Three-index inequalities that P, Q and G leave violated

Example 1: trimethylamine, in the valence orbitals of 6-31G

Trimethylamine (C₃H₉N, SMILES CN(C)C, with its heavy atoms numbered from the left). Its nuclei are fixed at these points, in Å:
C1 −0.69 0.062 −1.195
N 0 −0.374 0
C3 −0.69 0.062 1.195
C4 1.38 0.062 0
H5 −0.173 −0.331 −2.069
H6 −0.74 1.16 −1.282
H7 −1.705 −0.331 −1.185
H8 −0.173 −0.331 2.069
H9 −0.74 1.16 1.282
H10 −1.705 −0.331 1.185
H11 1.879 −0.331 −0.884
H12 1.879 −0.331 0.884
H13 1.48 1.16 0
We keep 26 electrons in 25 localized RHF/6-31G valence orbitals, freeze 8 core electrons and leave out everything beyond the span of the intrinsic atomic orbitals (built on a minimal ANO-RCC basis). Filled in Hartree–Fock: 1 = σ(C1–N), 2 = σ(C1–H5), 3 = σ(C1–H6), 4 = σ(C1–H7), 5 = sp(N), 6 = σ(N–C3), 7 = σ(N–C4), 8 = σ(C3–H8), 9 = σ(C3–H9), 10 = σ(C3–H10), 11 = σ(C4–H11), 12 = σ(C4–H12), 13 = σ(C4–H13). Empty: 14 = σ*(C1–N), 15 = σ*(C1–H5), 16 = σ*(C1–H6), 17 = σ*(C1–H7), 18 = σ*(N–C3), 19 = σ*(N–C4), 20 = σ*(C3–H8), 21 = σ*(C3–H9), 22 = σ*(C3–H10), 23 = σ*(C4–H11), 24 = σ*(C4–H12), 25 = σ*(C4–H13).

H is the Hamiltonian in these orbitals, defined by its integrals rounded to doubles, and E₀ is its lowest singlet energy, in this finite basis and not the continuum. Energies are in millihartree, measured from the Hartree–Fock energy, rounded to −173.18764 hartree. Hartree–Fock means the solution that our iterations reach, which need not be the lowest. Bounds are proved, rounding errors included, and other numbers are only computed. The bounds are rounded outwards, and the windows between them come from the printed numbers. A solve can stop short of its optimum, usually by under 0.1 millihartree, so two solves of the same program can differ slightly.

A lower bound L comes from a semidefinite program that writes H − L as a sum of squares, plus terms that vanish at this electron number and spin. The P, Q and G conditions supply the squares O†O in which O is a sum of terms a_p a_q (P), of terms a†_p a†_q (Q), or of terms a†_p a_q and a constant (G). The T2′ condition supplies (C + u)†(C + u) + (C + v)(C + v)†, whose three-body parts cancel. Here C is a sum of cubic terms a†_p a_q a_r, and u and v are sums of single annihilators. The T1 condition supplies C†C + CC† with C a sum of terms a_p a_q a_r. For a singlet, T1 and T2′ each split by the spin of C, into a doublet and a quartet part. The quartet part of T2′ has no u or v, so it is plain T2. The dual program minimizes the energy over one- and two-electron density matrices that give the vanishing terms a zero mean and no allowed square a negative one. No real state need have these relaxed density matrices. A square's mean is a quadratic form in its coefficients, so each condition says that this form's matrix has no negative eigenvalue. To write it, we normal-order the terms with respect to Hartree–Fock, and count distinct products of spin-orbital operators as orthonormal.

An upper bound comes from a trial state, for which we try two or more choices of orbitals and starting point, suggested by a rough solve with the whole T2′ doublet, and keep the most promising. Apart from the bound, we compute the state's second-order perturbation correction, from a random sample of its terms if there are too many to sum.

A selected-CI trial state of about 1 million determinants in localized orbitals gives E₀ ≤ −272.7, and second-order perturbation theory would lower its energy by 1.0. P, Q and G give E₀ ≥ −376.8, so the window between the bounds is 104.1 wide.

We show by hand that no state has the relaxed density matrices of P, Q and G. Any C that is cubic in creators and annihilators has {C†, C} = C†C + CC† ≥ 0, and this anticommutator is at most a two-electron operator. To find short C that violate it, we take the terms that weigh most in the lowest eigenvectors of the T1 and T2 matrices, up to 900 for each spin and symmetry, and run a beam search over sums of up to four of them. Here are a few, picked for both violation and variety, with their coefficients rounded to integers. Spin orbitals are written as an orbital's number and a spin, n is a†a, and means are in thousandths. Everything is real, so ⟨{B†, A}⟩ = ⟨{A†, B}⟩.

Inequality 1 is of type T1, on 5 = sp(N), 9 = σ(C3–H9) and 21 = σ*(C3–H9).
Let C = a21↑ a9↑ a5↑.
{C†, C} = 1 − n5↑ − n9↑ − n21↑ + n5↑ n9↑ + n5↑ n21↑ + n9↑ n21↑
operator | trial state | relaxed
n5↑ | 994.92 | 985.39
n9↑ | 988.90 | 984.60
n21↑ | 11.93 | 16.43
n5↑ n9↑ | 983.90 | 976.15
n5↑ n21↑ | 10.96 | 8.76
n9↑ n21↑ | 2.01 | 1.27
At the relaxed density matrices:
⟨{C†, C}⟩ = 1000 − 985.39 − 984.60 − 16.43 + 976.15 + 8.76 + 1.27 = −0.24
That is negative, where the trial state gives 1.12. Imposing T1 on this triple of orbitals, with every choice of spins, raises the lower bound by less than 0.01.

Inequality 2 is of type T2, on 1 = σ(C1–N), 4 = σ(C1–H7), 14 = σ*(C1–N) and 17 = σ*(C1–H7).
Let A = a†4↓ a17↑ a4↑ and B = a†1↓ a14↑ a4↑.
{A†, A} = n4↓ + n4↑ n17↑ − n4↑ n4↓ − n4↓ n17↑
{B†, B} = n1↓ + n4↑ n14↑ − n1↓ n4↑ − n1↓ n14↑
{A†, B} = −a†17↑ a†1↓ a4↓ a14↑
operator | trial state | relaxed
n4↓ | 988.84 | 984.77
n4↑ n17↑ | 1.28 | 0.90
n4↑ n4↓ | 986.30 | 983.63
n4↓ n17↑ | 2.18 | 1.75
a†17↑ a†1↓ a4↓ a14↑ | −2.31 | −3.83
n1↓ | 986.94 | 982.36
n4↑ n14↑ | 13.26 | 12.91
n1↓ n4↑ | 976.51 | 973.52
n1↓ n14↑ | 5.93 | 7.30
At the relaxed density matrices:
⟨{A†, A}⟩ = 984.77 + 0.90 − 983.63 − 1.75 = 0.29
⟨{B†, B}⟩ = 982.36 + 12.91 − 973.52 − 7.30 = 14.45
⟨{A†, B}⟩ = 3.83
Take C = 3A − B. Then ⟨{C†, C}⟩ = 9·0.29 + 14.45 − 6·3.83 = −5.92.
That is negative, where the trial state gives 18.66. Imposing T2′ on these triples of orbitals, with every choice of spins and any u and v, raises the lower bound by 0.06.

Inequality 3 is of type T1, on 6 = σ(N–C3), 9 = σ(C3–H9), 18 = σ*(N–C3) and 21 = σ*(C3–H9).
Let A = a21↑ a9↑ a18↓ and B = a21↑ a6↑ a21↓.
{A†, A} = 1 − n9↑ − n21↑ − n18↓ + n9↑ n21↑ + n9↑ n18↓ + n18↓ n21↑
{B†, B} = 1 − n6↑ − n21↑ − n21↓ + n6↑ n21↑ + n6↑ n21↓ + n21↑ n21↓
{A†, B} = a†9↑ a†18↓ a21↓ a6↑
operator | trial state | relaxed
n9↑ | 988.90 | 984.60
n21↑ | 11.93 | 16.43
n18↓ | 13.91 | 20.23
n9↑ n21↑ | 2.01 | 1.27
n9↑ n18↓ | 13.22 | 12.26
n18↓ n21↑ | 0.96 | 7.93
a†9↑ a†18↓ a21↓ a6↑ | 2.07 | 3.59
n6↑ | 986.94 | 982.36
n21↓ | 11.93 | 16.43
n6↑ n21↑ | 11.27 | 10.44
n6↑ n21↓ | 11.10 | 10.00
n21↑ n21↓ | 8.96 | 14.53
At the relaxed density matrices:
⟨{A†, A}⟩ = 1000 − 984.60 − 16.43 − 20.23 + 1.27 + 12.26 + 7.93 = 0.20
⟨{B†, B}⟩ = 1000 − 982.36 − 16.43 − 16.43 + 10.44 + 10.00 + 14.53 = 19.75
⟨{A†, B}⟩ = 3.59
Take C = 5A − B. Then ⟨{C†, C}⟩ = 25·0.20 + 19.75 − 10·3.59 = −11.15.
That is negative, where the trial state gives 36.08. Imposing T1 on these triples of orbitals, with every choice of spins, raises the lower bound by less than 0.01.

Inequality 4 is of type T1, on 9 = σ(C3–H9), 10 = σ(C3–H10), 21 = σ*(C3–H9) and 22 = σ*(C3–H10).
Let A = a22↑ a21↑ a9↑ and B = a22↑ a21↑ a10↑.
{A†, A} = 1 − n9↑ − n21↑ − n22↑ + n9↑ n21↑ + n9↑ n22↑ + n21↑ n22↑
{B†, B} = 1 − n10↑ − n21↑ − n22↑ + n10↑ n21↑ + n10↑ n22↑ + n21↑ n22↑
{A†, B} = −a†9↑ a10↑ + n21↑ a†9↑ a10↑ + n22↑ a†9↑ a10↑
operator | trial state | relaxed
n9↑ | 988.90 | 984.60
n21↑ | 11.93 | 16.43
n22↑ | 11.17 | 15.85
n9↑ n21↑ | 2.01 | 1.27
n9↑ n22↑ | 10.63 | 9.65
n21↑ n22↑ | 0.19 | 5.97
a†9↑ a10↑ | 1.16 | 0.52
n21↑ a†9↑ a10↑ | 0.68 | 0.75
n22↑ a†9↑ a10↑ | 0.71 | 0.82
n10↑ | 988.84 | 984.77
n10↑ n21↑ | 11.37 | 10.44
n10↑ n22↑ | 1.28 | 0.90
At the relaxed density matrices:
⟨{A†, A}⟩ = 1000 − 984.60 − 16.43 − 15.85 + 1.27 + 9.65 + 5.97 = 0.01
⟨{B†, B}⟩ = 1000 − 984.77 − 16.43 − 15.85 + 10.44 + 0.90 + 5.97 = 0.26
⟨{A†, B}⟩ = −0.52 + 0.75 + 0.82 = 1.05
Take C = A − B. Then ⟨{C†, C}⟩ = 0.01 + 0.26 − 2·1.05 = −1.83.
That is negative, where the trial state gives 1.27. Imposing T1 on these triples of orbitals, with every choice of spins, raises the lower bound by 0.05.

Inequality 5 is of type T2, on 1 = σ(C1–N), 2 = σ(C1–H5), 3 = σ(C1–H6), 4 = σ(C1–H7) and 16 = σ*(C1–H6).
Let A = a†1↑ a16↑ a3↑, B = a†2↓ a4↓ a16↑ and D = a†4↓ a2↓ a16↑.
{A†, A} = n1↑ − n1↑ n3↑ − n1↑ n16↑ + n3↑ n16↑
{B†, B} = n2↓ − n2↓ n16↑ + n4↓ n16↑ − n2↓ n4↓
{D†, D} = n4↓ + n2↓ n16↑ − n4↓ n16↑ − n2↓ n4↓
{A†, B} = −a†3↑ a†2↓ a4↓ a1↑
{A†, D} = −a†3↑ a†4↓ a2↓ a1↑
{B†, D} = 0
operator | trial state | relaxed
n1↑ | 986.94 | 982.36
n1↑ n3↑ | 976.04 | 972.98
n1↑ n16↑ | 11.27 | 10.44
n3↑ n16↑ | 2.01 | 1.27
a†3↑ a†2↓ a4↓ a1↑ | −0.32 | −2.18
a†3↑ a†4↓ a2↓ a1↑ | −0.32 | −2.18
n2↓ | 988.83 | 984.76
n2↓ n16↑ | 11.25 | 10.12
n4↓ n16↑ | 11.25 | 10.12
n2↓ n4↓ | 977.85 | 975.64
n4↓ | 988.84 | 984.77
At the relaxed density matrices:
⟨{A†, A}⟩ = 982.36 − 972.98 − 10.44 + 1.27 = 0.21
⟨{B†, B}⟩ = 984.76 − 10.12 + 10.12 − 975.64 = 9.12
⟨{D†, D}⟩ = 984.77 + 10.12 − 10.12 − 975.64 = 9.13
⟨{A†, B}⟩ = 2.18
⟨{A†, D}⟩ = 2.18
Take C = 4A − B − D. Then ⟨{C†, C}⟩ = 16·0.21 + 9.12 + 9.13 − 8·2.18 − 8·2.18 = −13.27.
That is negative, where the trial state gives 43.09. Imposing T2′ on these triples of orbitals, with every choice of spins and any u and v, raises the lower bound by 0.05.

Inequality 6 is of type T1, on 8 = σ(C3–H8), 9 = σ(C3–H9), 10 = σ(C3–H10), 18 = σ*(N–C3), 20 = σ*(C3–H8) and 22 = σ*(C3–H10).
Let A = a22↑ a10↑ a18↓, B = a20↑ a8↑ a18↓ and D = a10↑ a8↑ a9↓.
{A†, A} = 1 − n10↑ − n22↑ − n18↓ + n10↑ n22↑ + n10↑ n18↓ + n18↓ n22↑
{B†, B} = 1 − n8↑ − n20↑ − n18↓ + n8↑ n20↑ + n8↑ n18↓ + n18↓ n20↑
{D†, D} = 1 − n8↑ − n10↑ − n9↓ + n8↑ n10↑ + n8↑ n9↓ + n9↓ n10↑
{A†, B} = a†10↑ a†22↑ a20↑ a8↑
{A†, D} = −a†22↑ a†18↓ a9↓ a8↑
{B†, D} = a†20↑ a†18↓ a9↓ a10↑
operator | trial state | relaxed
n10↑ | 988.84 | 984.77
n22↑ | 11.17 | 15.85
n18↓ | 13.91 | 20.23
n10↑ n22↑ | 1.28 | 0.90
n10↑ n18↓ | 13.18 | 12.60
n18↓ n22↑ | 0.78 | 7.67
a†10↑ a†22↑ a20↑ a8↑ | −0.25 | −0.03
a†22↑ a†18↓ a9↓ a8↑ | −5.37 | −30.52
n8↑ | 988.83 | 984.76
n20↑ | 11.19 | 15.86
n8↑ n20↑ | 1.28 | 0.90
n8↑ n18↓ | 13.18 | 12.60
n18↓ n20↑ | 0.78 | 7.67
a†20↑ a†18↓ a9↓ a10↑ | −5.37 | −30.52
n9↓ | 988.90 | 984.60
n8↑ n10↑ | 977.85 | 975.64
n8↑ n9↓ | 978.51 | 975.63
n9↓ n10↑ | 978.52 | 975.64
At the relaxed density matrices:
⟨{A†, A}⟩ = 1000 − 984.77 − 15.85 − 20.23 + 0.90 + 12.60 + 7.67 = 0.32
⟨{B†, B}⟩ = 1000 − 984.76 − 15.86 − 20.23 + 0.90 + 12.60 + 7.67 = 0.32
⟨{D†, D}⟩ = 1000 − 984.76 − 984.77 − 984.60 + 975.64 + 975.63 + 975.64 = 972.78
⟨{A†, B}⟩ = −0.03
⟨{A†, D}⟩ = 30.52
⟨{B†, D}⟩ = −30.52
Take C = 15A − 15B − D. Then ⟨{C†, C}⟩ = 225·0.32 + 225·0.32 + 972.78 + 450·0.03 − 30·30.52 − 30·30.52 = −700.92.
That is negative, where the trial state gives 1350.36. Imposing T1 on these triples of orbitals, with every choice of spins, raises the lower bound by 0.33.

Now we try longer operators. For each condition below we find the lowest eigenvector of its whole matrix at the relaxed density matrices of P, Q and G. We rank its cubic terms by their squared coefficient times their diagonal element's height above that eigenvalue. We take the highest, with every choice of spins on the same orbitals, and impose the condition on those alone, with any u and v for T2′. The eigenvalues are those of that smaller matrix, in thousandths. A negative eigenvalue is a violation, and any above −0.05 is shown as 0.

T1 quartet:
cubic terms | lowest eigenvalue | fifth | E₀ ≥ | gain
10 | 0 | 0 | −376.8 | 0.0
30 | −0.1 | 0 | −376.8 | 0.0
100 | −2.5 | −1.5 | −376.1 | 0.7
300 | −4.5 | −2.5 | −374.7 | 2.1
1000 | −5.4 | −3.7 | −368.4 | 8.4
2300 (all) | −5.7 | −5.4 | −359.5 | 17.3

T2′ doublet:
cubic terms | lowest eigenvalue | fifth | E₀ ≥ | gain
17 | 0 | 0 | −376.8 | 0.0
57 | −7.5 | 0 | −374.6 | 2.2
176 | −21.2 | −4.1 | −368.8 | 8.0
498 | −29.4 | −10.0 | −358.6 | 18.2
1614 | −38.6 | −20.8 | −325.4 | 51.4
4377 | −44.6 | −30.3 | −303.8 | 73.0
15625 (all) | −47.4 | −44.2 | −276.1 | 100.7

Example 2: the formamidinium ion with its N1–C–N3–H7 dihedral at 115°, in the valence orbitals of 6-31G

The definitions and methods carry over from above, with every symbol now referring to this example.

The formamidinium ion (CH₅N₂⁺, SMILES NC=[NH2+], with its heavy atoms numbered from the left), turned about its C–N3 bond so that the dihedral N1–C–N3–H7 is 115° (from 180°). Its nuclei are fixed at these points, in Å:
N1 −0.232 0.132 −1.135
C 0.152 −0.404 −0.012
N3 0.11 0.193 1.145
H4 −0.599 1.076 −1.178
H5 −0.177 −0.376 −2.007
H6 0.535 −1.421 −0.042
H7 −0.492 −0.139 1.886
H8 0.675 1.01 1.345
We keep 18 electrons in 17 localized RHF/6-31G valence orbitals, freeze 6 core electrons and leave out everything beyond the span of the intrinsic atomic orbitals (built on a minimal ANO-RCC basis). Filled in Hartree–Fock: 1 = σ(N1–C), 2 = π(N1–C), 3 = σ(N1–H4), 4 = σ(N1–H5), 5 = σ(C–N3), 6 = σ(C–H6), 7 = p(N3), 8 = σ(N3–H7), 9 = σ(N3–H8). Empty: 10 = σ*(N1–C), 11 = π*(N1–C), 12 = σ*(N1–H4), 13 = σ*(N1–H5), 14 = σ*(C–N3), 15 = σ*(C–H6), 16 = σ*(N3–H7), 17 = σ*(N3–H8).

Energies are in millihartree, measured from the Hartree–Fock energy, rounded to −149.36888 hartree.

A selected-CI trial state of about 1 million determinants in localized orbitals gives E₀ ≤ −200.5, and second-order perturbation theory would lower its energy by 0.13. P, Q and G give E₀ ≥ −270.1, so the window between the bounds is 69.6 wide.

Inequality 1 is of type T1, on 6 = σ(C–H6), 11 = π*(N1–C) and 15 = σ*(C–H6).
Let C = a15↑ a11↑ a6↑.
{C†, C} = 1 − n6↑ − n11↑ − n15↑ + n6↑ n11↑ + n6↑ n15↑ + n11↑ n15↑
operator | trial state | relaxed
n6↑ | 988.4 | 983.7
n11↑ | 34.6 | 55.4
n15↑ | 11.0 | 15.7
n6↑ n11↑ | 33.0 | 46.0
n6↑ n15↑ | 1.6 | 0.8
n11↑ n15↑ | 0.5 | 5.5
At the relaxed density matrices:
⟨{C†, C}⟩ = 1000 − 983.7 − 55.4 − 15.7 + 46.0 + 0.8 + 5.5 = −2.5
That is negative, where the trial state gives 1.1. Imposing T1 on this triple of orbitals, with every choice of spins, raises the lower bound by 0.16.

Inequality 2 is of type T1, on 2 = π(N1–C), 6 = σ(C–H6), 10 = σ*(N1–C), 11 = π*(N1–C) and 15 = σ*(C–H6).
Let A = a15↑ a11↑ a6↓ and B = a15↑ a2↑ a10↓.
{A†, A} = 1 − n11↑ − n15↑ − n6↓ + n11↑ n15↑ + n6↓ n11↑ + n6↓ n15↑
{B†, B} = 1 − n2↑ − n15↑ − n10↓ + n2↑ n15↑ + n2↑ n10↓ + n10↓ n15↑
{A†, B} = a†11↑ a†6↓ a10↓ a2↑
operator | trial state | relaxed
n11↑ | 34.63 | 55.39
n15↑ | 11.00 | 15.66
n6↓ | 988.42 | 983.73
n11↑ n15↑ | 0.48 | 5.48
n6↓ n11↑ | 33.07 | 45.53
n6↓ n15↑ | 2.48 | 1.29
a†11↑ a†6↓ a10↓ a2↑ | −1.66 | −3.40
n2↑ | 971.81 | 960.74
n10↓ | 12.42 | 15.91
n2↑ n15↑ | 10.32 | 10.53
n2↑ n10↓ | 8.69 | 7.35
n10↓ n15↑ | 0.55 | 6.30
At the relaxed density matrices:
⟨{A†, A}⟩ = 1000 − 55.39 − 15.66 − 983.73 + 5.48 + 45.53 + 1.29 = −2.48
⟨{B†, B}⟩ = 1000 − 960.74 − 15.66 − 15.91 + 10.53 + 7.35 + 6.30 = 31.87
⟨{A†, B}⟩ = −3.40
Take C = 6A + B. Then ⟨{C†, C}⟩ = −36·2.48 + 31.87 − 12·3.40 = −98.21.
That is negative, where the trial state gives 75.69. Imposing T1 on these triples of orbitals, with every choice of spins, raises the lower bound by 0.19.

Inequality 3 is of type T2, on 2 = π(N1–C), 4 = σ(N1–H5), 11 = π*(N1–C) and 13 = σ*(N1–H5).
Let A = a†11↓ a13↑ a4↑, B = a†4↓ a4↑ a2↑ and D = a†13↓ a13↑ a2↑.
{A†, A} = n11↓ + n4↑ n13↑ − n4↑ n11↓ − n11↓ n13↑
{B†, B} = n4↓ + n2↑ n4↑ − n2↑ n4↓ − n4↑ n4↓
{D†, D} = n13↓ + n2↑ n13↑ − n2↑ n13↓ − n13↑ n13↓
{A†, B} = a†13↑ a†4↓ a11↓ a2↑
{A†, D} = −a†4↑ a†13↓ a11↓ a2↑
{B†, D} = −a†4↑ a†13↓ a4↓ a13↑
operator | trial state | relaxed
n11↓ | 34.6 | 55.4
n4↑ n13↑ | 1.4 | 1.5
n4↑ n11↓ | 33.4 | 48.8
n11↓ n13↑ | 1.3 | 9.9
a†13↑ a†4↓ a11↓ a2↑ | −0.1 | −1.3
a†4↑ a†13↓ a11↓ a2↑ | −0.3 | −1.2
n4↓ | 989.4 | 986.2
n2↑ n4↑ | 961.7 | 952.4
n2↑ n4↓ | 962.5 | 952.6
n4↑ n4↓ | 986.1 | 984.8
a†4↑ a†13↓ a4↓ a13↑ | 1.4 | 0.8
n13↓ | 10.5 | 14.7
n2↑ n13↑ | 9.7 | 6.3
n2↑ n13↓ | 9.5 | 5.8
n13↑ n13↓ | 7.6 | 12.5
At the relaxed density matrices:
⟨{A†, A}⟩ = 55.4 + 1.5 − 48.8 − 9.9 = −1.8
⟨{B†, B}⟩ = 986.2 + 952.4 − 952.6 − 984.8 = 1.2
⟨{D†, D}⟩ = 14.7 + 6.3 − 5.8 − 12.5 = 2.7
⟨{A†, B}⟩ = −1.3
⟨{A†, D}⟩ = 1.2
⟨{B†, D}⟩ = −0.8
Take C = 3A + B − D. Then ⟨{C†, C}⟩ = −9·1.8 + 1.2 + 2.7 − 6·1.3 − 6·1.2 + 2·0.8 = −25.7.
That is negative, where the trial state gives 17.7. Imposing T2′ on these triples of orbitals, with every choice of spins and any u and v, raises the lower bound by 0.08.

Inequality 4 is of type T2, on 2 = π(N1–C), 4 = σ(N1–H5), 10 = σ*(N1–C), 11 = π*(N1–C), 12 = σ*(N1–H4) and 13 = σ*(N1–H5).
Let A = a†10↑ a13↑ a4↑, B = a†12↑ a13↑ a4↑ and D = a†11↓ a2↓ a13↑.
{A†, A} = n10↑ − n4↑ n10↑ + n4↑ n13↑ − n10↑ n13↑
{B†, B} = n12↑ − n4↑ n12↑ + n4↑ n13↑ − n12↑ n13↑
{D†, D} = n11↓ + n2↓ n13↑ − n11↓ n13↑ − n2↓ n11↓
{A†, B} = a†12↑ a10↑ − n4↑ a†12↑ a10↑ − n13↑ a†12↑ a10↑
{A†, D} = −a†4↑ a†11↓ a2↓ a10↑
{B†, D} = −a†4↑ a†11↓ a2↓ a12↑
operator | trial state | relaxed
n10↑ | 12.42 | 15.91
n4↑ n10↑ | 11.67 | 10.73
n4↑ n13↑ | 1.39 | 1.46
n10↑ n13↑ | 0.28 | 6.78
a†12↑ a10↑ | 0.20 | 0.03
n4↑ a†12↑ a10↑ | 0.35 | 1.47
n13↑ a†12↑ a10↑ | 0.03 | −0.29
a†4↑ a†11↓ a2↓ a10↑ | −1.41 | −3.80
n12↑ | 10.66 | 14.81
n4↑ n12↑ | 10.04 | 10.21
n12↑ n13↑ | 0.25 | 5.77
a†4↑ a†11↓ a2↓ a12↑ | 0.08 | 0.54
n11↓ | 34.63 | 55.39
n2↓ n13↑ | 9.48 | 5.84
n11↓ n13↑ | 1.32 | 9.92
n2↓ n11↓ | 9.24 | 19.00
At the relaxed density matrices:
⟨{A†, A}⟩ = 15.91 − 10.73 + 1.46 − 6.78 = −0.14
⟨{B†, B}⟩ = 14.81 − 10.21 + 1.46 − 5.77 = 0.29
⟨{D†, D}⟩ = 55.39 + 5.84 − 9.92 − 19.00 = 32.31
⟨{A†, B}⟩ = 0.03 − 1.47 + 0.29 = −1.15
⟨{A†, D}⟩ = 3.80
⟨{B†, D}⟩ = −0.54
Take C = 6A + 4B − D. Then ⟨{C†, C}⟩ = −36·0.14 + 16·0.29 + 32.31 − 48·1.15 − 12·3.80 + 8·0.54 = −64.57.
That is negative, where the trial state gives 103.75. Imposing T2′ on these triples of orbitals, with every choice of spins and any u and v, raises the lower bound by 0.16.

Inequality 5 is of type T1, on 2 = π(N1–C), 4 = σ(N1–H5), 11 = π*(N1–C) and 13 = σ*(N1–H5).
Let A = a13↑ a4↑ a2↓, B = a13↑ a2↑ a4↓ and D = a11↑ a4↑ a4↓.
{A†, A} = 1 − n4↑ − n13↑ − n2↓ + n4↑ n13↑ + n2↓ n4↑ + n2↓ n13↑
{B†, B} = 1 − n2↑ − n13↑ − n4↓ + n2↑ n13↑ + n2↑ n4↓ + n4↓ n13↑
{D†, D} = 1 − n4↑ − n11↑ − n4↓ + n4↑ n11↑ + n4↑ n4↓ + n4↓ n11↑
{A†, B} = a†4↑ a†2↓ a4↓ a2↑
{A†, D} = a†13↑ a†2↓ a4↓ a11↑
{B†, D} = a†2↑ a†13↑ a11↑ a4↑
operator | trial state | relaxed
n4↑ | 989.42 | 986.23
n13↑ | 10.52 | 14.66
n2↓ | 971.81 | 960.74
n4↑ n13↑ | 1.39 | 1.46
n2↓ n4↑ | 962.51 | 952.61
n2↓ n13↑ | 9.48 | 5.84
a†4↑ a†2↓ a4↓ a2↑ | 0.78 | 0.19
a†13↑ a†2↓ a4↓ a11↑ | −3.53 | −6.67
n2↑ | 971.81 | 960.74
n4↓ | 989.42 | 986.23
n2↑ n13↑ | 9.72 | 6.34
n2↑ n4↓ | 962.51 | 952.61
n4↓ n13↑ | 2.81 | 2.31
a†2↑ a†13↑ a11↑ a4↑ | −6.67 | −8.61
n11↑ | 34.63 | 55.39
n4↑ n11↑ | 33.67 | 49.38
n4↑ n4↓ | 986.13 | 984.78
n4↓ n11↑ | 33.43 | 48.76
At the relaxed density matrices:
⟨{A†, A}⟩ = 1000 − 986.23 − 14.66 − 960.74 + 1.46 + 952.61 + 5.84 = −1.72
⟨{B†, B}⟩ = 1000 − 960.74 − 14.66 − 986.23 + 6.34 + 952.61 + 2.31 = −0.37
⟨{D†, D}⟩ = 1000 − 986.23 − 55.39 − 986.23 + 49.38 + 984.78 + 48.76 = 55.07
⟨{A†, B}⟩ = 0.19
⟨{A†, D}⟩ = −6.67
⟨{B†, D}⟩ = −8.61
Take C = 4A + 2B + D. Then ⟨{C†, C}⟩ = −16·1.72 − 4·0.37 + 55.07 + 16·0.19 − 8·6.67 − 4·8.61 = −58.69.
That is negative, where the trial state gives 36.56. Imposing T1 on these triples of orbitals, with every choice of spins, raises the lower bound by 0.17.

Now we try longer operators.

T1 doublet:
cubic terms | lowest eigenvalue | fifth | E₀ ≥ | gain
18 | −4.2 | 0 | −269.9 | 0.2
52 | −8.6 | −0.3 | −269.1 | 1.0
147 | −10.6 | −3.4 | −267.3 | 2.8
426 | −11.9 | −6.9 | −261.4 | 8.7
1632 (all) | −12.6 | −10.8 | −234.0 | 36.1

T2 quartet:
cubic terms | lowest eigenvalue | fifth | E₀ ≥ | gain
10 | −2.3 | 0 | −270.0 | 0.1
30 | −4.6 | 0 | −269.7 | 0.4
100 | −8.3 | −1.9 | −268.2 | 1.9
300 | −10.3 | −4.4 | −264.7 | 5.4
1000 | −11.4 | −7.1 | −253.2 | 16.9
2312 (all) | −11.6 | −9.7 | −234.5 | 35.6

T2′ doublet:
cubic terms | lowest eigenvalue | fifth | E₀ ≥ | gain
14 | 0 | 0 | −270.1 | 0.0
42 | −6.9 | 0 | −269.0 | 1.1
165 | −19.1 | −2.1 | −262.1 | 8.0
468 | −26.8 | −10.6 | −247.7 | 22.4
1458 | −32.2 | −18.5 | −224.6 | 45.5
4913 (all) | −34.3 | −31.1 | −202.5 | 67.6